A Delsarte–Yudin test of a Reed–Solomon code of length 7 and dimension 2 over GF(9) as a ground state of 1/r² on S⁵⁵

N = 81 classical particles lie on the unit sphere in ℝ⁵⁶, and r is the chord between two. The energy E sums 1/r² over all 3240 pairs, and E₀ is its minimum. The candidate is the values of all polynomials of degree below 2 over GF(9) at 7 fixed points, with each symbol replaced by a vertex of a regular simplex in ℝ⁸ centred at 0 and the whole vector normalized.

Bounds are rounded outwards (lower ones down, upper ones up). Unlike other decimals, differences from a bound (also as percentages) use its printed value.

Words that differ in w places have the inner product 1 − (9/56)w. Any 2 symbols determine a word, so inclusion–exclusion counts its partners as 56 at w = 6, 24 at w = 7.

With t = x·y = 1 − r²/2, a pair has f(t) = 1/(2 − 2t). The zonal polynomials of S⁵⁵ are P₁ = t, P₂ = (56t² − 1)/55, P₃ = (58t³ − 3t)/55, … Decimals are calculated from unrounded values, and then rounded.
t | partners n | f | P₂ | P₃
−1/8 | 24 | 4/9 | −1/440 | 67/14080
1/28 | 56 | 14/27 | −13/770 | −1147/603680
So E/N = ½ Σ n f = 536/27. The candidate's structure factors S_k = 1 + Σ n P_k are S₁ = 0, S₂ = 0, S₃ = 86913/86240, so it's a 2-design. Any configuration's S_k are sums of squares, and for h = Σ c_k P_k,
2E/N = 81c₀ − h(1) + Σ n (f − h) + Σ_(k≥1) c_k S_k.
A bound needs h ≤ f and c₁, c₂, … ≥ 0.

Interpolating f at its own −1/8, −1/8, 1/28, 1/28 gives Newton coefficients 4/9, 32/81, 896/2187, 25088/59049, and h = 30052/59049 + (298136/570807) P₁ + (9680/19683) P₂ + 0.4028916 P₃. It proves E₀/N ≥ 19.6488, and misses the candidate by (c₃S₃)/2 ≈ 0.203.

In an ideal 2-design, the 80 partners would have Σt = −1, Σt² = 25/56. Radau quadrature puts them at −1 and the root of 4424t + 31, that is at −1, −0.007, with weights 0.44, 79.56. Let h touch f nearby. The divided differences of f at −1, 0, 0 are
order 0: 1/4, 1/2, 1/2
order 1: 1/4, 1/2
order 2: 1/4
Newton's products expand as
t + 1 = 1 + P₁
(t + 1)t = 1/56 + P₁ + (55/56) P₂
So h = 113/224 + (1/2) P₁ + (55/224) P₂. The slack f − h = (1/4)(t + 1)t²/(1 − t) is nonnegative on [−1, 1). Hence E₀/N ≥ (81c₀ − h(1))/2 = (81 × 113/224 − 5/4)/2, and
19.8058 ≤ E₀/N ≤ 19.8519.

These bounds differ by 0.0461, which is 8.8% of the 0.526 saved over random positions. Of the slack, 79.2% comes from t = −1/8 and 20.8% from t = 1/28.

Lower degrees give 19.753 (degree 1, contacts at −0.013).